Raising a lower bound a few operators at a time: 6 electrons in 6 orbitals of MgC at 2.85 Å

MgC, with its nuclei 2.85 Å apart along z. We keep 6 electrons in 6 localized ROHF/cc-pVDZ orbitals of the triplet, and freeze the other 12. Filled in the mean field: 1 = s(C), 2 = s(Mg). Half filled: 3 = px(C), 4 = py(C). Empty: 5 = pz(C), 6 = pz(Mg).

Let a_p and b_p remove an up and a down electron from orbital p, and E_pq = a_p†a_q + b_p†b_q. Then H = Σ h_pq E_pq + ½ Σ (pq|rs) (E_pq E_rs − δ_qr E_ps) is defined by these rounded integrals, with h_pq = h_qp and (pq|rs) = (qp|rs) = (rs|pq). Any others are set to zero. That can drop small repulsion integrals, apart from their mean field, which we add to h. With that and the rounding, this H is only a model of the active space. Energies are in millihartree.
h11 = −2631, h22 = −1332, h33 = −2264, h44 = −2264, h55 = −2256, h66 = −1116, h12 = −103, h15 = 61, h16 = 149, h25 = 297, h26 = −193, h56 = 3
(11|11) = 569, (11|22) = 201, (11|33) = 547, (11|44) = 547, (11|55) = 553, (11|66) = 196, (22|22) = 279, (22|33) = 197, (22|44) = 197, (22|55) = 212, (22|66) = 258, (33|33) = 566, (33|44) = 509, (33|55) = 515, (33|66) = 193, (44|44) = 566, (44|55) = 515, (44|66) = 193, (55|55) = 580, (55|66) = 203, (66|66) = 257
(12|12) = 9, (13|13) = 113, (14|14) = 113, (15|15) = 112, (16|16) = 11, (23|23) = 3, (24|24) = 3, (25|25) = 31, (26|26) = 54, (34|34) = 29, (35|35) = 28, (36|36) = 4, (45|45) = 28, (46|46) = 4, (56|56) = 6
(11|12) = 13, (11|16) = −56, (11|25) = −92, (11|26) = 46, (11|56) = 17, (22|12) = 6, (22|15) = −28, (22|16) = 5, (22|25) = 17, (22|26) = 11, (33|12) = 14, (33|15) = −7, (33|16) = −53, (33|25) = −83, (33|26) = 45, (33|56) = 17, (44|12) = 14, (44|15) = −7, (44|16) = −53, (44|25) = −83, (44|26) = 45, (44|56) = 17, (55|12) = 15, (55|15) = −10, (55|16) = −54, (55|25) = −95, (55|26) = 45, (55|56) = 19, (66|12) = 6, (66|15) = −28, (66|16) = 5, (66|25) = 12, (66|56) = −2
(12|15) = −28, (12|25) = −5, (12|26) = 9, (12|56) = 4, (13|23) = 5, (13|35) = −3, (13|36) = −12, (14|24) = 5, (14|45) = −3, (14|46) = −12, (15|26) = −8, (15|56) = −15, (16|25) = 14, (16|26) = −2, (16|56) = −4, (23|35) = −7, (24|45) = −7, (25|26) = −12, (25|56) = −5, (26|56) = 8

E₀ is the lowest energy of this finite-basis H for N↑ = 4 up and N↓ = 2 down electrons. Write u_p = a_p†a_p and d_p = b_p†b_p for the occupations. ⟨H⟩ is linear in the moments, the expectation values of normal-ordered products, which make up the reduced density matrices (RDMs). As H is real, we can take the state to be real, so that a product and its adjoint have the same moment. Minimizing ⟨H⟩ over all values of the moments that meet a chosen set of necessary conditions is a semidefinite program, and gives a lower bound (the variational 2-RDM method, or bootstrap).

The N-representability conditions that we impose are:
- Sum rules: ⟨(N↑ − 4)X⟩ = ⟨(N↓ − 2)X⟩ = 0, where X is 1, a_p†a_q or b_p†b_q.
- Box bounds: a product of occupations has a moment between 0 and 1, and any other moment is within ±0.5.
- ⟨A†A⟩ ≥ 0 for each single operator A that is a product of one or two creators or annihilators.
- The square O†O has ⟨O†O⟩ ≥ 0 for every real combination O of the operators in a chosen basis, so that their moment matrix ⟨A†B⟩ is positive semidefinite. It has a block for each way of changing N↑ and N↓: a†a (with b†b and 1), a†b, b†a, aa, ba, bb, a†a†, a†b†, b†b†, a, b, a† and b†. Complete blocks give the P (pair), Q (hole pair) and G (particle–hole) conditions.

This H is small enough to diagonalize, so we do that first. To make a trial state, we take the main kets of the exact lowest state, and optimize and round their amplitudes. This trial state, which we don't normalize, gives an upper bound. In its kets, pq creates the singlet pair a_p†b_q† + a_q†b_p†, pp creates a_p†b_p†, and a lone p creates a_p†.
ψ = 100|11 22 3 4⟩ − 17|11 66 3 4⟩ − 14|22 55 3 4⟩ − 10|11 23 4 5⟩ − 10|16 25 3 4⟩ + 8|11 56 3 4⟩ − 6|11 55 3 4⟩ − 5|11 34 2 5⟩ − 5|22 36 1 4⟩ + 4|11 23 4 6⟩ − 4|11 46 2 3⟩ − 3|12 55 3 4⟩ − 3|15 26 3 4⟩ − 3|22 34 1 6⟩ − 2|12 66 3 4⟩ + 2|13 25 4 6⟩ − 2|14 25 3 6⟩ + 2|55 66 3 4⟩ − |16 35 2 4⟩ + |16 45 2 3⟩ + |22 56 3 4⟩
Its energy is U ≈ −7630.047, and its correlation energy, counted from its first ket, is 34. The orbitals hold 1.94, 1.88, 1.00, 1.00, 0.09 and 0.09 electrons. By the gap we mean U minus the lower bound, and by a gain or loss a rise or fall of the lower bound. We also solve with complete blocks beforehand, and use that bound and E₀ to judge our progress and decide when to stop.

We start with the operators that come nearest to annihilating ψ, those whose ⟨A†A⟩ in ψ is under 0.5 times its average over all states with this number and spin:
Block a†a: all but the constant, u1, u2, u3, u4, a5†a1, a5†a2, a5†a3, a5†a4, a6†a1, a6†a2, a6†a3, a6†a4, d1, d2, b3†b1, b3†b2, b4†b1, b4†b2, b5†b1, b5†b2, b6†b1 and b6†b2
Block a†b: all but a5†b1, a5†b2, a6†b1 and a6†b2
Block b†a: all but b3†a1, b3†a2, b3†a3, b3†a4, b4†a1, b4†a2, b4†a3, b4†a4, b5†a1, b5†a2, b5†a3, b5†a4, b6†a1, b6†a2, b6†a3 and b6†a4
Block aa: all but a2a1, a3a1, a4a1, a3a2, a4a2 and a4a3
Block ba: all but b1a1, b2a1, b1a2, b2a2, b1a3, b2a3, b1a4 and b2a4
Block bb: all but b2b1 and b6b1
Block a†a†: all but a2†a5† and a5†a6†
Block a†b†: all but a5†b3†, a5†b4†, a5†b5†, a5†b6†, a6†b3†, a6†b4†, a6†b5† and a6†b6†
Block b†b†: all but b3†b4†, b3†b5†, b3†b6†, b4†b5†, b4†b6† and b5†b6†
Block a: a5, a6
Block b: all but b1 and b2
Block a†: all but a5† and a6†
Block b†: b1†, b2†
The bound is then −8204.

At each step we look for single operators or small groups that would rule out the current minimizer, and shortlist them, mainly by cheap estimates that use ψ. We try each candidate by solving again, and keep the one that raises the bound most per operator. Those that we show or work through are picked afterwards: the winner, and a sample that favours large gains and violations. Choices are made before rounding, and ties or very near ties are broken arbitrarily. Gains, losses and computed bounds follow from the rounded gaps, so a very small gain or loss shows as zero. Moments, matrix entries, weights and other diagnostics are each rounded from unrounded values, so they can disagree in the last digits, or show as zero when small. Numbers are computed in floating point unless they are called proved. Proved bounds are rounded outwards, and the windows between them come from the printed numbers, as do percentages. By the minimizer we mean the optimal moments, taken near their analytic centre if they aren't unique.

In tables, O combines the new operators, and perhaps some already in the basis, so that its square has a negative average at the minimizer.

Steps 1 to 5, showing only what we keep:
step | gap | add | O | ⟨O†O⟩ | in ψ | gain
1 | 574 | a5†b5† | a5†b5† + 0.7 a2†b2† + 0.7 a5†b1† | −1.3 | 0.89 | 155
2 | 419 | a6†b6† | a6†b6† + 0.7 a1†b1† + 0.7 a2†b2† | −1.3 | 0.75 | 94
3 | 325 | a5†a2 | a1†a6 + a5†a2 | −1.0 | 0.86 | 56
4 | 269.1 | b5†b2 | b5†b2 + 0.9 a1†a6 + 0.9 b1†b6 | −1.3 | 0.80 | 47.3
5 | 221.8 | u2, d1 | d1 − 0.9 u2 + 0.7 u5 − 0.7 d6 − 0.6 u6 | −1.0 | 0.08 | 130.3

The dual solution is a certificate: it writes ⟨H⟩ as the bound plus nonnegative terms, such as weighted squares. A term's slack is its value in ψ, so the slacks add up to the gap and show where the bound, or ψ, falls short. In a tight certificate, an operator's square can therefore have a large weight only if the operator nearly annihilates ψ. A certificate's split into squares isn't unique, so squares that we quote in different places can come from different splits.

Step 6. The gap is 91.5. We try 28 candidates, and show 13.
(a) The minimizer has ⟨a2†b1†b5a6⟩ = 0.5 (−0.03 in ψ; coefficient −16 in ⟨H⟩, counting every term with this moment), ⟨a3†b1†b3a6⟩ = 0.5 (0.02 in ψ; coefficient −24 in ⟨H⟩), ⟨d1⟩ = 0.93, ⟨d3⟩ = 0.04, ⟨d5⟩ = 0.05, ⟨u2d5⟩ = 0.03, ⟨u3d3⟩ = 0.00, ⟨u6d1⟩ = 0.10 and ⟨a2†b3†b5a3⟩ = 0.01. For O = a2†b5 + a3†b3 + 0.8 a6†b1,
⟨O†O⟩ = [⟨d5⟩ − ⟨u2d5⟩] + [⟨d3⟩ − ⟨u3d3⟩] + 0.64[⟨d1⟩ − ⟨u6d1⟩] − 2⟨a2†b3†b5a3⟩ − 1.6⟨a2†b1†b5a6⟩ − 1.6⟨a3†b1†b3a6⟩ = 0.02 + 0.04 + 0.53 − 0.02 − 0.80 − 0.80 = −1.03, against 0.61 in ψ.
Adding a6†b1 would constrain ⟨a3†b1†b3a6⟩, ⟨a4†b1†b4a6⟩ and ⟨a2†b1†b5a6⟩, whose box-bound terms have slack 12 + 11 + 8 = 31. It gains 27.5.
(b) The minimizer has ⟨a4†b1†b4a6⟩ = 0.5 (0.03 in ψ; coefficient −24 in ⟨H⟩), ⟨u4⟩ = 0.93, ⟨u6⟩ = 0.13, ⟨d4⟩ = 0.04, ⟨u4d1⟩ = 0.87 and ⟨u6d4⟩ = 0.03. For O = a4†b1† − 0.5 a6†b4†,
⟨O†O⟩ = [1 − ⟨u4⟩ − ⟨d1⟩ + ⟨u4d1⟩] + 0.25[1 − ⟨u6⟩ − ⟨d4⟩ + ⟨u6d4⟩] − ⟨a4†b1†b4a6⟩ = 0.01 + 0.22 − 0.50 = −0.27, against 0.21 in ψ.
Adding a6†b4† would constrain ⟨a4†b1†b4a6⟩, whose box-bound term has slack 11. It gains 11.3.
Gains from other candidates: a5†a1, a6†a2 and b6†b2 → 30.6; a6†a4 → 9.4; b5†b1 → 11.3; b6†b2 → 14.1; a5†b1, a5†b2 and a6†b1 → 55.7; a5†b2 → 20.0; b3†a3 and b4†a4 → 35.2; b4†a4 → 16.1; b5†a2 → 7.1; b1a2 → 8.0; a5†b3† → 7.6.
We keep a6†b1, which moves an electron from s(C) to pz(Mg) and flips its spin.

Step 7. The gap is 64.0. We try 28 candidates, and show 12.
Terms with most slack, taking at most one from each block: 16(0.5 − ⟨a1†b2†b6a5⟩) has 8; the square of u6 − 0.86 d5 − 0.84 d3 − 0.84 d4 + … with weight 121 has 8.
(a) The minimizer has ⟨a1†b2†b6a5⟩ = 0.5 (−0.03 in ψ; coefficient −16 in ⟨H⟩), ⟨u1⟩ = 0.94, ⟨u5⟩ = 0.19, ⟨d2⟩ = 0.81, ⟨d6⟩ = 0.07, ⟨u1d2⟩ = 0.77 and ⟨u5d6⟩ = 0.03. For O = a1†b2† − 0.5 a5†b6†,
⟨O†O⟩ = [1 − ⟨u1⟩ − ⟨d2⟩ + ⟨u1d2⟩] + 0.25[1 − ⟨u5⟩ − ⟨d6⟩ + ⟨u5d6⟩] − ⟨a1†b2†b6a5⟩ = 0.02 + 0.19 − 0.50 = −0.29, against 0.26 in ψ.
Adding a5†b6† would constrain ⟨a1†b2†b6a5⟩, whose box-bound term has slack 8. It gains 9.2.
(b) The minimizer has ⟨a3†b2†b3a5⟩ = 0.5 (0.05 in ψ; coefficient −14 in ⟨H⟩), ⟨d3⟩ = 0.07, ⟨u1d6⟩ = 0.06, ⟨u3d3⟩ = 0.00, ⟨u5d2⟩ = 0.10 and ⟨a1†b3†b6a3⟩ = 0.01. For O = a1†b6 + 0.9 a3†b3 + 0.8 a5†b2,
⟨O†O⟩ = [⟨d6⟩ − ⟨u1d6⟩] + 0.81[⟨d3⟩ − ⟨u3d3⟩] + 0.64[⟨d2⟩ − ⟨u5d2⟩] − 1.8⟨a1†b3†b6a3⟩ − 1.6⟨a1†b2†b6a5⟩ − 1.44⟨a3†b2†b3a5⟩ = 0.01 + 0.06 + 0.45 − 0.02 − 0.80 − 0.72 = −1.02, against 0.56 in ψ.
Adding a5†b2 would constrain ⟨a1†b2†b6a5⟩, ⟨a3†b2†b3a5⟩ and ⟨a4†b2†b4a5⟩, whose box-bound terms have slack 8 + 6 + 6 = 20. It gains 20.5.
(c) The minimizer has ⟨a3†b1†b3a5⟩ = 0.5 (0.00 in ψ; coefficient −6 in ⟨H⟩), ⟨a4†b1†b4a5⟩ = 0.5 (0.00 in ψ; coefficient −6 in ⟨H⟩), ⟨d1⟩ = 0.93, ⟨d4⟩ = 0.07, ⟨u4d4⟩ = 0.00, ⟨u5d1⟩ = 0.13 and ⟨a3†b4†b3a4⟩ = −0.07. For O = a3†b3 + a4†b4 + 0.9 a5†b1,
⟨O†O⟩ = [⟨d3⟩ − ⟨u3d3⟩] + [⟨d4⟩ − ⟨u4d4⟩] + 0.81[⟨d1⟩ − ⟨u5d1⟩] − 2⟨a3†b4†b3a4⟩ − 1.8⟨a3†b1†b3a5⟩ − 1.8⟨a4†b1†b4a5⟩ = 0.07 + 0.07 + 0.65 + 0.14 − 0.90 − 0.90 = −0.87, against 0.78 in ψ.
Adding a5†b1 would constrain ⟨a3†b1†b3a5⟩ and ⟨a4†b1†b4a5⟩, whose box-bound terms have slack 3 + 3 = 6. It gains 7.4.
Gains from other candidates: a5†a1 → 12.2; a5†a3 → 6.8; b5†b1 → 3.6; b6†b2 → 14.7; b3†a3 → 7.4; b3†a3 and b4†a4 → 17.0; b1a3 and b2a3 → 7.8; b2a4 → 4.7; a5†b3† → 7.1.
We keep a5†b2, which moves an electron from s(Mg) to pz(C) and flips its spin.

Step 8. The gap is 43.5. We try 25 candidates, and show 10.
Slack in each block or other part of the certificate, leaving out any that rounds to zero: box bounds 6.0, a†a 14.4, a†b 7.1, b†a 0.3, ba 2.0, a†a† 0.9, a†b† 12.8.
The off-diagonal moments that lower the minimizer's energy most, relative to ψ, are ⟨b2†b6⟩ = 0.00 (−0.05 in ψ; coefficient −386 in ⟨H⟩), ⟨b2†b5⟩ = −0.023 (0.005 in ψ; coefficient 594 in ⟨H⟩) and ⟨a1†b1†b5a5⟩ = −0.19 (−0.13 in ψ; coefficient 224 in ⟨H⟩).
The minimizer has ⟨a4†b1†b4a5⟩ = 0.5 (0.00 in ψ; coefficient −6 in ⟨H⟩), ⟨u4⟩ = 0.90, ⟨u5⟩ = 0.19, ⟨u4d4⟩ = 0.00 and ⟨u5d1⟩ = 0.13. For O = b1†a5 + 0.5 b4†a4,
⟨O†O⟩ = [⟨u5⟩ − ⟨u5d1⟩] + 0.25[⟨u4⟩ − ⟨u4d4⟩] − ⟨a4†b1†b4a5⟩ = 0.06 + 0.23 − 0.50 = −0.21, against 0.28 in ψ.
Adding b4†a4 gains 3.1.
Other candidates:
add | O | ⟨O†O⟩ | in ψ | gain
a5†a4 | b1†b4 − 0.5 a5†a4 | −0.28 | 0.24 | 2.6
a6†a2 | b2†b6 − 0.9 a1†a5 + 0.4 a6†a2 | −0.094 | 0.078 | 6.6
b6†b2 | a2†a6 − 0.6 b1†b5 + 0.4 b6†b2 − 0.2 b5†b2 | −0.064 | 0.069 | 6.3
a5†b1 | a3†b3 + a4†b4 + 0.9 a5†b1 | −0.82 | 0.78 | 7.7
b3†a3, b4†a4 | b1†a5 + 0.4 b3†a3 + 0.4 b4†a4 | −0.43 | 0.35 | 6.9
b1a3 | b3a5 − 0.5 b1a3 | −0.23 | 0.24 | 3.0
b1a4 | b4a5 − 0.5 b1a4 | −0.23 | 0.24 | 3.0
a5†b3† | a3†b1† − 0.5 a5†b3† | −0.29 | 0.24 | 3.1
a5†b6† | a2†b2† + 0.3 a6†b6† − 0.2 a5†b6† | −0.022 | 0.038 | 2.3
We keep a5†b1, which moves an electron from s(C) to pz(C) and flips its spin. To see why a1†b5 and a5†b1 go together, note that a1†b5|22 55 3 4⟩ = −a5†b1|11 22 3 4⟩. These kets have amplitudes −14 and 100 in ψ, so they cancel in a1†b5 − 0.14 a5†b1. Its square averages to 0.0026 in ψ, against 0.020 for a1†b5 alone. The new certificate has a5†b1 in the square of a1†b5 + 0.24 a1†b1 − 0.23 a5†b1 + 0.2 a5†b5 + …, with weight 99, and its cross terms with a5†b1 supply 46 of the coefficient 224 of ⟨a1†b1†b5a5⟩ in ⟨H⟩.

Step 9. The gap is 35.8. We try 27 candidates, and show 10.
Terms with most slack: the square of u6 − 0.87 d5 − 0.8 d3 − 0.8 d4 + … with weight 150 has 7; the square of a1†b1† + 0.94 a2†b2† + 0.31 a5†b5† + 0.29 a6†b6† + … with weight 142 has 7; the square of a1†b1 − 0.76 a3†b3 − 0.74 a4†b4 + 0.46 a5†b5 + … with weight 48 has 5.
The minimizer has ⟨u2d2⟩ = 0.77 (0.92 in ψ). For A = a2†b2†, B = a6†b6†, C = a5†b6† and D = a6†b5†,
⟨A†A⟩ = 1 − ⟨u2⟩ − ⟨d2⟩ + ⟨u2d2⟩ = 0.066
⟨A†B⟩ = ⟨a2†b2†b6a6⟩ = −0.217, ⟨B†B⟩ = 1 − ⟨u6⟩ − ⟨d6⟩ + ⟨u6d6⟩ = 0.80
⟨A†C⟩ = ⟨a2†b2†b6a5⟩ = 0.12, ⟨B†C⟩ = −⟨a5†a6⟩ + ⟨d6a5†a6⟩ = 0.11, ⟨C†C⟩ = 1 − ⟨u5⟩ − ⟨d6⟩ + ⟨u5d6⟩ = 0.73
⟨A†D⟩ = ⟨a2†b2†b5a6⟩ = 0.16, ⟨B†D⟩ = −⟨b5†b6⟩ + ⟨u6b5†b6⟩ = 0.01, ⟨C†D⟩ = ⟨a5†b6†b5a6⟩ = 0.02, ⟨D†D⟩ = 1 − ⟨u6⟩ − ⟨d5⟩ + ⟨u6d5⟩ = 0.82
So O = A + 0.3B − 0.2C − 0.2D has ⟨O†O⟩ = −0.055, against 0.046 in ψ.
Adding a5†b6† and a6†b5† gains 4.2, and separately they gain 2.2 and 2.0.
Other candidates:
add | O | ⟨O†O⟩ | in ψ | gain
a5†a1, b6†b2 | b1†b5 − 0.9 a2†a6 + 0.4 a5†a1 − 0.4 b6†b2 | −0.16 | 0.10 | 10.8
a6†a2 | b2†b6 − 0.7 a1†a5 + 0.4 a6†a2 − 0.2 a5†a2 | −0.10 | 0.078 | 5.7
b4†b1 | a4†a6 + 0.4 a4†a5 − 0.2 b4†b1 | −0.035 | 0.029 | 0.7
b5†b1 | a1†a5 − 0.4 a2†a6 − 0.4 b2†b6 + 0.2 b5†b1 | −0.030 | 0.015 | 2.5
b6†b2 | a2†a6 − 0.6 b1†b5 + 0.4 b6†b2 − 0.2 b5†b2 | −0.056 | 0.069 | 6.2
a6†b2 | a2†b6 − 0.9 a2†b5 − 0.5 a6†b2 + 0.3 a5†b2 | −0.13 | 0.11 | 2.8
b2a2 | b6a6 + 0.4 b2a5 + 0.3 b2a2 | −0.057 | 0.012 | 3.4
a5†a6† | a1†a2† − 0.2 a5†a6† | −0.033 | 0.026 | 1.3
a5†b6† | a2†b2† + 0.3 a6†b6† − 0.2 a5†b6† | −0.024 | 0.038 | 2.2
We keep b6†b2, which moves an electron from s(Mg) to pz(Mg). Note that a2†a6|11 66 3 4⟩ = b6†b2|11 22 3 4⟩. These kets have amplitudes −17 and 100 in ψ, so they cancel in a2†a6 + 0.17 b6†b2. Its square averages to 0.010 in ψ, against 0.036 for a2†a6 alone.

Step 10. The gap is 29.57. We try 25 candidates, and show 8.
Slack by part: a†a 11.8, a†b 7.2, b†a 0.4, ba 0.7, bb 0.1, a†a† 0.9, a†b† 8.5.
(a) The minimizer has ⟨a1†a2†a6a5⟩ = 0.15 (0.03 in ψ; coefficient −44 in ⟨H⟩) and ⟨u2u6⟩ = 0.11 (0.01 in ψ). For A = b1†b5, B = a2†a6, C = a5†a1 and D = b6†b2,
⟨A†A⟩ = ⟨d5⟩ − ⟨d1d5⟩ = 0.027
⟨A†B⟩ = ⟨a2†b5†b1a6⟩ = −0.016, ⟨B†B⟩ = ⟨u6⟩ − ⟨u2u6⟩ = 0.065
⟨A†C⟩ = ⟨a1†b1†b5a5⟩ = −0.160, ⟨B†C⟩ = ⟨a1†a2†a6a5⟩ = 0.145, ⟨C†C⟩ = ⟨u1⟩ − ⟨u1u5⟩ = 0.72
⟨A†D⟩ = ⟨b1†b2†b6b5⟩ = 0.056, ⟨B†D⟩ = ⟨a2†b2†b6a6⟩ = −0.180, ⟨C†D⟩ = ⟨a1†b6†b2a5⟩ = −0.01, ⟨D†D⟩ = ⟨d2⟩ − ⟨d2d6⟩ = 0.79
So O = A − 0.9B + 0.4C − 0.3D has ⟨O†O⟩ = −0.066, against 0.076 in ψ.
Adding a5†a1 gains 4.54.
(b) The minimizer has ⟨a2†b2†b6a6⟩ = −0.180 (−0.155 in ψ; coefficient 108 in ⟨H⟩), ⟨d2⟩ = 0.80 (0.94 in ψ), ⟨d6⟩ = 0.046, ⟨u2d6⟩ = 0.005, ⟨u5d2⟩ = 0.15, ⟨u6d2⟩ = 0.04, ⟨d2a5†a6⟩ = −0.07 and ⟨a2†b2†b6a5⟩ = 0.071. For O = a2†b6 − 0.2 a6†b2 + 0.1 a5†b2,
⟨O†O⟩ = [⟨d6⟩ − ⟨u2d6⟩] + 0.04[⟨d2⟩ − ⟨u6d2⟩] + 0.01[⟨d2⟩ − ⟨u5d2⟩] + 0.4⟨a2†b2†b6a6⟩ − 0.2⟨a2†b2†b6a5⟩ + 0.04⟨d2a5†a6⟩ = 0.0410 + 0.0304 + 0.0065 − 0.0720 − 0.0142 − 0.0028 = −0.0111, against 0.011 in ψ.
Adding a6†b2 gains 1.89.
Gains from other candidates: a6†a2 → 3.68; a6†a3 → 0.35; a6†a4 → 0.35; b1a1 → 1.67; a5†a6† → 1.16; a5†b6† → 1.01.
We keep a5†a1, which moves an electron from s(C) to pz(C). Note that b1†b5|22 55 3 4⟩ = a5†a1|11 22 3 4⟩. These kets have amplitudes −14 and 100 in ψ, so they cancel in b1†b5 + 0.14 a5†a1. Its square averages to 0.0051 in ψ, against 0.023 for b1†b5 alone. The new certificate has a5†a1 in the square of b1†b5 + 0.51 a1†a5 − 0.5 a2†a6 + 0.25 a5†a1 + …, with weight 98, and its cross terms with a5†a1 supply 49 of the coefficient 224 of ⟨a1†b1†b5a5⟩ in ⟨H⟩.

Step 11. The gap is 25.03. We try 25 candidates, and show 6.
Terms with most slack: the square of a1†b1 − 0.74 a3†b3 − 0.72 a4†b4 + 0.47 a5†b5 + … with weight 49 has 5; the square of u6 − 0.83 d5 − 0.76 d3 − 0.76 d4 + … with weight 193 has 5.
add | O | ⟨O†O⟩ | in ψ | gain
a6†a2 | b2†b6 − 0.6 b1†b5 + 0.3 a6†a2 + 0.2 a6†a5 | −0.040 | 0.028 | 2.65
b4†b1 | a4†a6 + 0.4 a4†a5 − 0.2 b4†b1 | −0.026 | 0.029 | 0.47
b5†b1 | a1†a5 + 0.5 b1†b5 − 0.2 a2†a6 + 0.16 b5†b1 + 0.1 a5†a1 | −0.0093 | 0.0035 | 1.60
a6†b2 | a2†b6 + 0.8 a1†b5 − 0.3 a6†b2 − 0.2 a5†b1 + 0.2 a5†b2 | −0.071 | 0.021 | 2.67
b2a2 | b6a6 + 0.2 b2a2 | −0.020 | 0.0017 | 1.65
a5†b6† | a2†b2† + 0.3 a6†b6† − 0.2 a5†b6† + 0.1 a5†b5† | −0.015 | 0.037 | 1.34
We keep a6†b2, which moves an electron from s(Mg) to pz(Mg) and flips its spin. Note that a2†b6|11 66 3 4⟩ = −a6†b2|11 22 3 4⟩. These kets have amplitudes −17 and 100 in ψ, so they cancel in a2†b6 − 0.17 a6†b2. Its square averages to 0.016 in ψ, against 0.041 for a2†b6 alone. The new certificate has a6†b2 in the square of a2†b6 + 0.39 a1†b5 − 0.27 a6†b2 − 0.26 a2†b1 + …, with weight 65, and its cross terms with a6†b2 supply 35 of the coefficient 108 of ⟨a2†b2†b6a6⟩ in ⟨H⟩.

Step 12. The gap is 22.36. We try 25 candidates, and show 10.
add | O | ⟨O†O⟩ | in ψ | gain
a6†a3 | b1†b3 − 0.3 a6†a3 | −0.035 | 0.075 | 0.85
a6†a4 | b1†b4 − 0.3 a6†a4 | −0.035 | 0.070 | 0.85
b5†b1 | a1†a5 + 0.4 a1†a6 − 0.3 b1†b2 + 0.2 b1†b5 + 0.15 b5†b1 | −0.0071 | 0.0049 | 1.25
b3†a3, b4†a4 | b1†a6 + 0.2 b3†a3 + 0.2 b4†a4 | −0.044 | 0.065 | 1.98
b4†a4 | b1†a6 + 0.4 b2†a5 + 0.4 b2†a6 + 0.3 b4†a4 | −0.027 | 0.074 | 0.57
b2a2 | b6a6 + 0.2 b2a2 + 0.2 b2a5 | −0.017 | 0.0017 | 0.85
b1a3 | b3a6 + 0.6 b3a5 − 0.3 b1a3 | −0.030 | 0.076 | 0.49
a5†b3† | a3†b1† + 0.4 a1†b3† + 0.4 a3†b2† − 0.1 a5†b3† | −0.0082 | 0.0094 | 0.42
a6†b3† | a3†b1† − 0.2 a6†b3† | −0.035 | 0.031 | 2.09
a6†b4† | a4†b1† − 0.2 a6†b4† | −0.035 | 0.028 | 2.09
We keep a6†b3†, which puts a pair into px(C) and pz(Mg). The new certificate has a6†b3† in the square of a3†b1† + 0.42 a1†b3† + 0.19 a3†b2† − 0.09 a6†b3† + …, with weight 123, and its cross terms with a6†b3† supply −22 of the coefficient −24 of ⟨a3†b1†b3a6⟩ in ⟨H⟩.

Step 13. The gap is 20.27. We try 25 candidates, and show 11.
(a) The minimizer has ⟨u5d5⟩ = 0.008 (0.023 in ψ), ⟨u1d1⟩ = 0.93 and ⟨a1†b1†b5a5⟩ = −0.130. For O = b5a5 + 0.1 b1a1,
⟨O†O⟩ = ⟨u5d5⟩ + 0.01⟨u1d1⟩ + 0.2⟨a1†b1†b5a5⟩ = 0.0080 + 0.0093 − 0.0260 = −0.0087, against 0.0066 in ψ.
Adding b1a1 gains 1.48.
(b) The minimizer has ⟨a2†b1†b5a6⟩ = 0.04 (−0.03 in ψ; coefficient −16 in ⟨H⟩) and ⟨a5†b2†b6a6⟩ = −0.02 (0.02 in ψ; coefficient 16 in ⟨H⟩). For A = b2†b6, B = b1†b5, C = a6†a2 and D = a6†a5,
⟨A†A⟩ = ⟨d6⟩ − ⟨d2d6⟩ = 0.041
⟨A†B⟩ = −⟨b1†b6†b5b2⟩ = 0.018, ⟨B†B⟩ = ⟨d5⟩ − ⟨d1d5⟩ = 0.039
⟨A†C⟩ = ⟨a2†b2†b6a6⟩ = −0.163, ⟨B†C⟩ = ⟨a2†b1†b5a6⟩ = 0.035, ⟨C†C⟩ = ⟨u2⟩ − ⟨u2u6⟩ = 0.80
⟨A†D⟩ = ⟨a5†b2†b6a6⟩ = −0.020, ⟨B†D⟩ = ⟨a5†b1†b5a6⟩ = 0.027, ⟨C†D⟩ = ⟨a2†a5⟩ − ⟨u6a2†a5⟩ = −0.08, ⟨D†D⟩ = ⟨u5⟩ − ⟨u5u6⟩ = 0.23
So O = A − 0.6B + 0.2C + 0.2D has ⟨O†O⟩ = −0.020, against 0.013 in ψ.
Adding a6†a2 gains 1.62.
(c) The minimizer has ⟨u4d1⟩ = 0.822 (0.96 in ψ), ⟨a4†b1†b4a6⟩ = 0.172 (0.03 in ψ; coefficient −24 in ⟨H⟩), ⟨u4⟩ = 0.879, ⟨u6⟩ = 0.15, ⟨d1⟩ = 0.935, ⟨d4⟩ = 0.07 and ⟨u6d4⟩ = 0.05. For O = a4†b1† − 0.2 a6†b4†,
⟨O†O⟩ = [1 − ⟨u4⟩ − ⟨d1⟩ + ⟨u4d1⟩] + 0.04[1 − ⟨u6⟩ − ⟨d4⟩ + ⟨u6d4⟩] − 0.4⟨a4†b1†b4a6⟩ = 0.008 + 0.033 − 0.069 = −0.028, against 0.028 in ψ.
Adding a6†b4† gains 1.59.
Gains from other candidates: u1 → 0.28; a6†a4 → 0.41; b3†a3 and b4†a4 → 0.70; b4†a4 → 0.29; b1a4 → 0.36; b2b1 → 0.09; a5†b4† → 0.34; a6†b5† → 0.43.
We keep a6†a2, which moves an electron from s(Mg) to pz(Mg). Note that b2†b6|11 66 3 4⟩ = a6†a2|11 22 3 4⟩. These kets have amplitudes −17 and 100 in ψ, so they cancel in b2†b6 + 0.17 a6†a2. Its square averages to 0.011 in ψ, against 0.037 for b2†b6 alone.

Step 14. The gap is 18.65. We try 25 candidates, and show 10.
Terms with most slack: the square of u6 − 0.89 d5 − 0.81 d3 − 0.81 d4 + … with weight 157 has 3.4; the square of a1†b1 − 0.7 a4†b4 + 0.35 a5†b5 − 0.24 a3†b3 + … with weight 105 has 2.4; the square of a1†b1† + 0.3 a2†b2† + 0.3 a3†b3† + 0.3 a4†b4† + … with weight 286 has 2.0.
add | O | ⟨O†O⟩ | in ψ | gain
a6†a4 | b1†b4 − 0.2 a6†a4 | −0.030 | 0.028 | 0.51
b3†a3, b4†a4 | b1†a6 + 0.6 b2†a5 + 0.4 b2†a6 + 0.3 b4†a4 + 0.2 b3†a3 | −0.049 | 0.10 | 1.04
b4†a4 | b1†a6 + 0.5 b2†a5 + 0.4 b2†a6 + 0.3 b4†a4 − 0.3 b5†a6 | −0.034 | 0.074 | 0.51
b1a1 | b5a5 + 0.1 b1a1 | −0.0085 | 0.0066 | 1.51
b1a3 | b3a5 + 0.7 b3a6 + 0.6 b5a3 − 0.4 b3a1 − 0.1 b1a3 | −0.0043 | 0.020 | 0.05
b2a3 | b3a5 + 0.6 b5a3 + 0.3 b3a6 − 0.1 b2a3 | −0.0054 | 0.014 | 0.08
a5†b3† | a3†b1† + 0.4 a3†b2† + 0.3 a1†b3† − 0.1 a5†b3† − 0.1 a6†b3† | −0.0042 | 0.017 | 0.15
a5†b6† | a2†b2† − 0.4 a5†b1† + 0.2 a6†b6† + 0.1 a5†b5† − 0.1 a5†b6† | −0.0047 | 0.010 | 0.37
a6†b4† | a4†b1† − 0.2 a6†b4† | −0.034 | 0.028 | 1.87
a6†b5† | a2†b2† − 0.2 a2†b6† + 0.2 a6†b6† + 0.1 a2†b5† + 0.1 a5†b5† − 0.07 a6†b5† | −0.0018 | 0.0081 | 0.21
We keep a6†b4†, which puts a pair into py(C) and pz(Mg).

Step 15. The gap is 16.78. We try 28 candidates, and show 10.
(a) The minimizer has ⟨d2d6⟩ = 0.0078 (0.012 in ψ), ⟨d1d6⟩ = 0.0236 (0.034 in ψ) and ⟨d6b1†b2⟩ = 0.0154 (0.0123 in ψ; coefficient 16 in ⟨H⟩). For O = b6b2 − 0.6 b6b1,
⟨O†O⟩ = ⟨d2d6⟩ + 0.36⟨d1d6⟩ − 1.2⟨d6b1†b2⟩ = 0.0078 + 0.0085 − 0.0185 = −0.0022, against 0.0093 in ψ.
Adding b6b1 gains 0.03.
(b) The minimizer has ⟨u5d5⟩ = 0.009 (0.023 in ψ), ⟨u1d1⟩ = 0.93 and ⟨a1†b1†b5a5⟩ = −0.135. For O = b5a5 + 0.1 b1a1,
⟨O†O⟩ = ⟨u5d5⟩ + 0.01⟨u1d1⟩ + 0.2⟨a1†b1†b5a5⟩ = 0.0090 + 0.0093 − 0.0270 = −0.0087, against 0.0066 in ψ.
Adding b1a1 gains 1.35.
(c) The minimizer has ⟨u1u5⟩ = 0.21 (0.03 in ψ) and ⟨a5†a6⟩ = −0.11 (−0.03 in ψ; coefficient 6 in ⟨H⟩). For A = a1†a5, B = a1†a6, C = b5†b1 and D = a6†a5,
⟨A†A⟩ = ⟨u5⟩ − ⟨u1u5⟩ = 0.0245
⟨A†B⟩ = ⟨a5†a6⟩ − ⟨u1a5†a6⟩ = −0.0138, ⟨B†B⟩ = ⟨u6⟩ − ⟨u1u6⟩ = 0.033
⟨A†C⟩ = ⟨a1†b1†b5a5⟩ = −0.135, ⟨B†C⟩ = ⟨a1†b1†b5a6⟩ = −0.028, ⟨C†C⟩ = ⟨d1⟩ − ⟨d1d5⟩ = 0.92
⟨A†D⟩ = −⟨u5a1†a6⟩ = −0.026, ⟨B†D⟩ = 0, ⟨C†D⟩ = ⟨a5†b5†b1a6⟩ = 0.00, ⟨D†D⟩ = ⟨u5⟩ − ⟨u5u6⟩ = 0.21
So O = A + 0.5B + 0.2C + 0.1D has ⟨O†O⟩ = −0.0070, against 0.0065 in ψ.
Adding b5†b1 gains 1.41.
Gains from other candidates: b6†b1 → 0.22; b3†a3 → 0.04; b3†a3 and b4†a4 → 0.31; b1a2 → 0.17; b1a3 → 0.08; b2a3 → 0.13; a5†b6† → 0.31.
We keep b5†b1, which moves an electron from s(C) to pz(C).

Step 16. The gap is 15.37. We try 29 candidates, and show 10.
Slack by part: a†a 5.7, a†b 3.5, ba 1.3, bb 0.2, a†a† 0.1, a†b† 4.6.
(a) The minimizer has ⟨u5d5⟩ = 0.0094 (0.023 in ψ), ⟨u1d1⟩ = 0.93 and ⟨a1†b1†b5a5⟩ = −0.124. For O = b5a5 + 0.1 b1a1,
⟨O†O⟩ = ⟨u5d5⟩ + 0.01⟨u1d1⟩ + 0.2⟨a1†b1†b5a5⟩ = 0.0094 + 0.0093 − 0.0248 = −0.0061, against 0.0066 in ψ.
Adding b1a1 gains 1.27.
(b) The minimizer has ⟨a2†b2†b5a5⟩ = −0.079 (−0.054 in ψ; coefficient 62 in ⟨H⟩), ⟨u2d2⟩ = 0.81 (0.92 in ψ), ⟨u6d6⟩ = 0.033, ⟨a2†b2†b6a6⟩ = −0.167 and ⟨a5†b5†b6a6⟩ = 0.008. For O = b6a6 + 0.9 b5a5 + 0.3 b2a2,
⟨O†O⟩ = ⟨u6d6⟩ + 0.81⟨u5d5⟩ + 0.09⟨u2d2⟩ + 1.8⟨a5†b5†b6a6⟩ + 0.6⟨a2†b2†b6a6⟩ + 0.54⟨a2†b2†b5a5⟩ = 0.0330 + 0.0076 + 0.0729 + 0.0144 − 0.1002 − 0.0427 = −0.0150, against 0.024 in ψ.
Adding b2a2 gains 0.60.
Gains from other candidates: the constant → 0.50; u1 → 0.29; u4 → 0.08; d2 → 0.50; b3†a3 and b4†a4 → 0.27; b3†a3, b4†a4 and b6†a1 → 0.37; b1a3 → 0.08; a5†b6† → 0.41.
We keep b1a1, which takes a pair from s(C).

Step 17. The gap is 14.10. We try 29 candidates, and show 10.
(a) The minimizer has ⟨d2d6⟩ = 0.0074 (0.012 in ψ), ⟨d1b2†b5⟩ = −0.032 (0.01 in ψ; coefficient −128 in ⟨H⟩), ⟨b1†b5†b6b2⟩ = −0.0108 (−0.007 in ψ; coefficient −20 in ⟨H⟩), ⟨d1d2⟩ = 0.83, ⟨d1d5⟩ = 0.021 and ⟨d2b1†b6⟩ = 0.066. For O = b6b2 + 0.5 b5b1 + 0.1 b2b1,
⟨O†O⟩ = ⟨d2d6⟩ + 0.25⟨d1d5⟩ + 0.01⟨d1d2⟩ + ⟨b1†b5†b6b2⟩ − 0.2⟨d2b1†b6⟩ + 0.1⟨d1b2†b5⟩ = 0.0074 + 0.0053 + 0.0083 − 0.0108 − 0.0132 − 0.0032 = −0.0062, against 0.0064 in ψ.
Adding b2b1 gains 0.15.
(b) The minimizer has ⟨a2†b2†b5a5⟩ = −0.085 (−0.054 in ψ; coefficient 62 in ⟨H⟩), ⟨u2d2⟩ = 0.81 (0.92 in ψ), ⟨a2†b2†b6a6⟩ = −0.168 (−0.155 in ψ; coefficient 108 in ⟨H⟩), ⟨u1d1⟩ = 0.94, ⟨u5d5⟩ = 0.022, ⟨u6d6⟩ = 0.035, ⟨a1†b1†b2a2⟩ = 0.02, ⟨a1†b1†b5a5⟩ = −0.122, ⟨a1†b1†b6a6⟩ = −0.023 and ⟨a5†b5†b6a6⟩ = 0.0082. For O = b5a5 + 0.9 b6a6 + 0.3 b2a2 + 0.1 b1a1,
⟨O†O⟩ = ⟨u5d5⟩ + 0.81⟨u6d6⟩ + 0.09⟨u2d2⟩ + 0.01⟨u1d1⟩ + 1.8⟨a5†b5†b6a6⟩ + 0.6⟨a2†b2†b5a5⟩ + 0.2⟨a1†b1†b5a5⟩ + 0.54⟨a2†b2†b6a6⟩ + 0.18⟨a1†b1†b6a6⟩ + 0.06⟨a1†b1†b2a2⟩ = 0.133 (diagonal) − 0.154 (cross terms) = −0.021, against 0.014 in ψ.
Adding b2a2 gains 0.77.
Gains from other candidates: the constant → 0.42; u4 → 0.05; a5†a3 → 0.03; b3†a3 and b4†a4 → 0.17; b3†a3, b4†a4 and b6†a1 → 0.25; b6b1 → 0.08; a5†b4† → 0.16; a5†b6† → 0.40.
We keep b2a2, which takes a pair from s(Mg). The new certificate has b2a2 in the square of b6a6 + 0.74 b5a5 + 0.39 b2a6 + 0.27 b2a2 + …, with weight 40, and its cross terms with b2a2 supply 22 of the coefficient 108 of ⟨a2†b2†b6a6⟩ in ⟨H⟩.

Step 18. The gap is 13.33. We try 28 candidates, and show 7.
Terms with most slack: the square of u6 − 0.9 d5 − 0.85 d3 − 0.85 d4 + … with weight 168 has 2.6; the square of a1†b1 − 0.34 a3†b3 − 0.33 a4†b4 + 0.17 a2†b1 + … with weight 204 has 1.4.
add | O | ⟨O†O⟩ | in ψ | gain
a6†a3 | b1†b3 + 0.2 a1†a3 + 0.2 a3†a1 + 0.2 b2†b3 − 0.1 a2†a3 − 0.1 a6†a3 | −0.0027 | 0.0084 | 0.03
b3†a3, b4†a4 | b2†a5 + 0.7 b2†a6 + 0.5 b1†a6 + 0.2 b3†a3 + 0.2 b4†a4 + 0.2 b5†a5 | −0.010 | 0.060 | 0.17
b1a2 | b6a5 + 0.7 b1a6 + 0.3 b1a5 + 0.14 b1a2 − 0.1 b2a2 | −0.0069 | 0.013 | 0.37
b2a4 | b4a5 + 0.5 b5a4 + 0.4 b4a6 − 0.1 b2a4 | −0.0066 | 0.011 | 0.08
a5†a6† | a1†a2† + 0.5 a1†a6† + 0.3 a2†a6† − 0.1 a5†a6† | −0.0053 | 0.0054 | 0.02
a5†b3† | a3†b1† + 0.4 a3†b2† + 0.3 a1†b3† − 0.1 a5†b3† − 0.07 a6†b3† | −0.0044 | 0.012 | 0.13
a5†b6† | a2†b2† − 0.6 a5†b1† + 0.3 a2†b6† − 0.2 a5†b6† + 0.2 a6†b6† + 0.1 a5†b5† | −0.012 | 0.013 | 0.50
We keep a5†b6†, which puts a pair into pz(C) and pz(Mg).

Step 19. The gap is 12.83. We try 29 candidates, and show 7.
add | O | ⟨O†O⟩ | in ψ | gain
a5†a4 | b1†b4 + 0.5 b2†b4 + 0.3 a1†a4 + 0.2 a4†a1 − 0.14 a5†a4 | −0.0049 | 0.015 | 0.04
a6†a1 | (no short one found with round coefficients and a sizeable violation) | – | – | 0.49
b3†b1 | a3†a6 + 0.6 a3†a5 + 0.3 b3†b5 − 0.2 a3†a1 + 0.2 a3†a2 − 0.1 b3†b1 | −0.0028 | 0.010 | 0.04
b1a2 | b6a5 + 0.5 b1a6 − 0.5 b5a6 − 0.4 b2a6 + 0.2 b1a5 + 0.1 b1a2 | −0.0073 | 0.0061 | 0.28
b2a3 | b3a5 + 0.5 b5a3 + 0.4 b3a6 − 0.1 b2a3 | −0.0071 | 0.011 | 0.08
b6b1 | b6b2 − 0.7 b6b1 | −0.0044 | 0.011 | 0.10
a6†b5† | a2†b2† + 0.2 a6†b6† + 0.1 a5†b5† − 0.08 a5†b6† − 0.08 a6†b5† | −0.0022 | 0.0030 | 0.46
We keep a6†a1, which moves an electron from s(C) to pz(Mg).

Step 20. The gap is 12.34. We try 29 candidates, and show 9.
add | O | ⟨O†O⟩ | in ψ | gain
1 | (no short one found with round coefficients and a sizeable violation) | – | – | 0.50
a5†a3 | b1†b3 + 0.5 b2†b3 + 0.3 a1†a3 + 0.2 a3†a1 − 0.14 a5†a3 | −0.0050 | 0.015 | 0.03
b3†a3, b4†a4 | b2†a5 + 0.7 b1†a6 + 0.7 b2†a6 + 0.2 b3†a3 + 0.2 b4†a4 + 0.2 b5†a5 | −0.018 | 0.057 | 0.23
b1a2 | b6a5 + 0.5 b1a6 − 0.5 b5a6 − 0.4 b2a6 + 0.2 b1a5 + 0.1 b1a2 | −0.0068 | 0.0061 | 0.30
b1a3 | b3a5 + 0.8 b3a6 + 0.5 b5a3 − 0.4 b3a1 − 0.1 b1a3 | −0.0085 | 0.016 | 0.06
b2a3 | b3a5 + 0.5 b5a3 + 0.4 b3a6 − 0.1 b2a3 | −0.0068 | 0.011 | 0.08
b6b1 | b6b2 − 0.7 b6b1 | −0.0046 | 0.011 | 0.10
a5†b4† | a4†b1† + 0.4 a4†b2† + 0.3 a1†b4† − 0.1 a5†b4† − 0.1 a6†b4† | −0.0041 | 0.016 | 0.16
a6†b5† | a2†b2† + 0.5 a2†b1† + 0.4 a5†b2† − 0.3 a6†b2† + 0.2 a6†b6† − 0.08 a6†b5† | −0.0024 | 0.010 | 0.37
We keep the constant.

Step 21. The gap is 11.84. We try 30 candidates.
As a check, we then solve for each operator not yet in block a†a, with these gains: u1 → 0.15; u3 → 0.00; u4 → 0.00; a5†a3 → 0.03; a5†a4 → 0.03; a6†a3 → 0.02; a6†a4 → 0.02; d2 → 0.00; b3†b1 → 0.04; b3†b2 → 0.02; b4†b1 → 0.04; b4†b2 → 0.02; b6†b1 → 0.31.
And for each not yet in block ba: b2a1 → 0.10; b1a2 → 0.20; b1a3 → 0.08; b2a3 → 0.09; b1a4 → 0.08; b2a4 → 0.09.
And for each not yet in block bb: b2b1 → 0.11; b6b1 → 0.06.
And for each not yet in block a†a†: a2†a5† → 0.00; a5†a6† → 0.06.
And for each not yet in block a†b†: a5†b3† → 0.15; a5†b4† → 0.15; a6†b5† → 0.47.
The same check in block b†a gives only gains that round to zero.
The best of these is also the best of our candidates. We keep a6†b5†, which puts a pair into pz(C) and pz(Mg).

With 22 operators added, the bound is −7641.42 and the gap is 11.37. We stop here to keep the program small.

Gains from completing one block: a†a → 0.85; b†a → 0.48; aa → 0.00; ba → 0.68; bb → 0.23; a†a† → 0.06; a†b† → 0.24; b†b† → 0.00.
Completing every block, which gives all of P, Q and G, would leave a gap of 9.60. Adding the T1 and T2 conditions as well, ⟨O†O + OO†⟩ ≥ 0 for every cubic O, would leave 1.410.

To see which of the first 18 choices still matter, we take each out of the final basis in turn:
operators | gain when added | loss if removed now
a5†b5† | 155 | 10.06
a6†b6† | 94 | 2.52
a5†a2 | 56 | 1.39
b5†b2 | 47.3 | 3.06
u2, d1 | 130.3 | 124.4
a6†b1 | 27.5 | 0.29
a5†b2 | 20.5 | 12.18
a5†b1 | 7.7 | 6.43
b6†b2 | 6.2 | 1.26
a5†a1 | 4.54 | 1.36
a6†b2 | 2.67 | 1.47
a6†b3† | 2.09 | 1.85
a6†a2 | 1.62 | 1.41
a6†b4† | 1.87 | 1.85
b5†b1 | 1.41 | 1.22
b1a1 | 1.27 | 1.45
b2a2 | 0.77 | 0.82
a5†b6† | 0.50 | 0.61

The sum-of-squares certificate for the conditions that we chose, rounded to rational numbers and verified in exact arithmetic, proves E₀ ≥ −7641.42. These are some of its main squares:
weight | operator | slack
406 | a1†b1† + 0.26 a3†b3† + 0.26 a4†b4† + 0.17 a5†b5† + … | 0.5
142 | u6 + 0.94 u2 − 0.91 d5 − 0.87 d3 + … | 2.0
128 | a2†b2† + 0.2 a6†b6† + 0.17 a5†b2† + 0.17 a1†b6† + … | 0.3
93 | b5a5 + 0.28 b6a5 + 0.23 b6a6 + 0.22 b5a6 + … | 0.2
56 | b1†b5 − 0.54 d1 − 0.5 a2†a6 + 0.56 + … | 0.7
40 | a1†a5 − 0.6 b2†b6 − 0.6 b1†b2 − 0.59 b1†b6 + … | 0.4
Since a1†b1† puts an electron into the nearly full s(C), it nearly annihilates ψ, and its square averages to only 0.018 there.

With the trial state, we have proved −7641.42 ≤ E₀ ≤ −7630.04, a window of 11.38, or 33% of ψ's correlation energy. Our earlier diagonalization gave E₀ ≈ −7631.34, so the lower bound is off by 10.08 and the upper by 1.30.